Is there a complete gap above band 1 of a hexagonal lattice with space group P3̄m1?

An atom in the infinite continuum has H = −∇² + V with

V = −0.4 [cos x + cos y + cos(x − y)] − 0.2 [cos(x + z) + cos(y − z) + cos(x − y − z)].

The coordinates are the phases bᵢ·r of the cell's reciprocal basis, so ∇² = ∂x² + ∂x∂y + ∂y² + 1.5∂z², with energies in units of ħ²b₁²/2m. Reciprocal vectors G = (h, j, l) have integer entries, and |G|² = h² + hj + j² + 1.5l². Bound Δ = min E₂(k) − max E₁(k), over the whole Brillouin zone of the primitive cell. Γ is the point k = 0.

Bounds are rounded outwards (lower ones down, upper ones up), and squared distances are rounded up. Percentages and bounds on Δ come from the printed numbers, unless marked “before rounding” or “by slope”.

Term by term, V ≥ v = −(0.4×3 + 0.2×3) = −1.8. Treated as separate oscillators (uncertified), the wells give Δ ≈ 1.3.

well at (in units of π) | per primitive cell | V | curvatures κ | quanta √(2κ) | lowest level
(0, 0, 0) | 1 | −1.80 | 0.900, 0.900, 0.900 | 1.34, 1.34, 1.34 | 0.21

Symmetry and time reversal leave 1/12 of the zone, a polyhedron with corners A = (0, 0, 1/2), A′ = (0, 0, −1/2), L = (1/2, 0, 1/2), L′ = (1/2, 0, −1/2), H = (1/3, 1/3, 1/2) and H′ = (1/3, 1/3, −1/2), where |k|² ≤ 17/24. Plane waves up to a cutoff give upper bounds. On the rest H(k) ≥ d(G) = (|G| − |k|max)² − 1.8. If every d exceeds 0.8, subtracting Σ V|G⟩⟨G|V/(d − 0.8) over them (Schur) gives a lower matrix, whose levels below 0.8 are lower bounds at every k. Where a coarse search puts the edges, the two matrices give:

G² up to | waves | least d | E₁ at H | E₂ at A
3 | 27 | (√4 − 0.842)² − 1.8 ≈ −0.5 | ≤ 0.030, no lower bound | ≤ 0.208, no lower bound
6 | 59 | (√7 − 0.842)² − 1.8 ≈ 1.5 | [−0.077, −0.033] | [0.176, 0.203]
10.5 | 149 | (√12 − 0.842)² − 1.8 ≈ 5.1 | [−0.04168, −0.04150] | [0.197948, 0.197971]

With 149 waves, the symmetry points and corners show that Δ ≤ 0.198 + 0.042 = 0.24:

k | levels for V = 0 | E₁ | E₂
Γ | 0, 1 (×6) | [−0.331, −0.330] | [0.708, 0.709]
M = (1/2, 0, 0) | 1/4 (×2) | [−0.280, −0.279] | [0.334, 0.335]
K = (1/3, 1/3, 0) | 1/3 (×3) | [−0.273, −0.272] | [0.406, 0.407]
A | 3/8 (×2) | [−0.082, −0.081] | [0.197, 0.198]
L | 5/8 (×4) | [−0.047, −0.046] | [0.286, 0.287]
H | 17/24 (×6) | [−0.042, −0.041] | [0.299, 0.300]

In between, use that H(k) − |k|² is affine in k. Cut the domain into eight cells and freeze the lowest state of each centre. Its energy is at least E₁ and convex in k, so the corners prove E₁ ≤ 0.145:

corners (worst 6 cells) | top Ritz value there
(1/6, 1/6, 0), L, H, H′ | −0.249, 0.113, 0.104, 0.145
(1/6, 1/6, 0), L, L′, H′ | −0.251, 0.134, 0.094, 0.125
(1/4, 0, 0), A′, L′, (1/6, 1/6, 0) | −0.290, 0.059, 0.133, −0.276
A, L, (1/4, 0, 0), (1/6, 1/6, 0) | 0.059, 0.133, −0.290, −0.276
(1/4, 0, 0), L, L′, (1/6, 1/6, 0) | −0.287, 0.119, 0.119, −0.274
(1/6, 1/6, 0), A′, L′, H′ | −0.198, 0.067, 0.066, 0.100

For E₂, cut the domain afresh, and in each cell add to the lower matrix a large multiple of the projector on the centre's lowest state. That has rank one, so the least eigenvalue μ is still at most E₂. For any point c, μ − |k − c|² is concave in k, so its least value at the corners bounds the whole cell. With rounded entries this gives E₂ ≥ −0.290:

corners (worst 6 cells) | μ there | c | squared distance to c | least difference
A, A′, (1/4, 0, 0), (1/6, 1/6, 0) | 0.085, 0.085, 0.441, 0.416 | (0, 0, 0) | 0.375, 0.375, 0.063, 0.084 | −0.290
(1/6, 1/6, 0), L, L′, H′ | 0.401, 0.148, 0.166, 0.175 | (0.43, 0.15, 0.01) | 0.066, 0.378, 0.408, 0.416 | −0.242
(1/6, 1/6, 0), L, H, H′ | 0.390, 0.167, 0.177, 0.158 | (0.42, 0.17, 0) | 0.066, 0.397, 0.396, 0.396 | −0.238
(1/4, 0, 0), L, L′, (1/6, 1/6, 0) | 0.433, 0.154, 0.152, 0.426 | (0.5, 0, 0) | 0.063, 0.375, 0.375, 0.084 | −0.223
A, L, (1/4, 0, 0), (1/6, 1/6, 0) | 0.110, 0.181, 0.450, 0.430 | (0.17, 0.01, 0.47) | 0.033, 0.108, 0.338, 0.356 | 0.073
(1/4, 0, 0), A′, L′, (1/6, 1/6, 0) | 0.450, 0.111, 0.177, 0.430 | (0.18, 0.01, −0.47) | 0.336, 0.036, 0.101, 0.354 | 0.075

Conversely, E₁ ≥ −0.04168 at H and E₂ ≤ 0.197971 at A, so Δ ≤ 0.239651. The slack is the distance to that, as a share of its size. Now bisect the worst cell repeatedly, each half keeping its parent's bound if that is better. Here the corner values and distances aren't rounded. For comparison, the last column uses only that √(E + 1.8) has slope at most 1 in k, with at least as many cells.

cells | max E₁ ≤ | min E₂ ≥ | Δ ≥ | slack | time | Δ ≥, by slope
3 + 3 | 0.223 | −0.335 | −0.558 | 333% | 72 ms | −4.571
8 + 8 | 0.145 | −0.290 | −0.435 | 282% | 0.3 s | −3.246
40 + 40 | 0.090 | 0.140 | 0.050 | 79% | 1.4 s | −1.426
200 + 200 | −0.003 | 0.196 | 0.199 | 17% | 7.2 s | −0.544
800 + 800 | −0.0390 | 0.1979 | 0.2369 | 1.1% | 28 s | −0.135

So 0.2369 ≤ Δ ≤ 0.239651, and the gap is complete. Before rounding, the cutoff's uncertainty in the two levels behind the upper bound makes up 7.2% of this interval. Discarding the cells whose bounds rule them out puts the minimum within 0.016 of A, up to symmetry. The oscillator estimate is about 5.4 to 5.5 times the gap.

The same proof at other depths gives:

V scaled by | max E₁ | min E₂ | Δ
0.25 | [0.564, 0.585] | [0.288, 0.294] | [−0.297, −0.270]
0.5 | [0.385, 0.425] | [0.316, 0.324] | [−0.109, −0.061]
0.75 | [0.174, 0.222] | [0.274, 0.277] | [0.052, 0.103]
1 | [−0.04168, −0.0390] | [0.1979, 0.197971] | [0.2369, 0.239651]

The gap opens between 0.5 and 0.75 times this depth.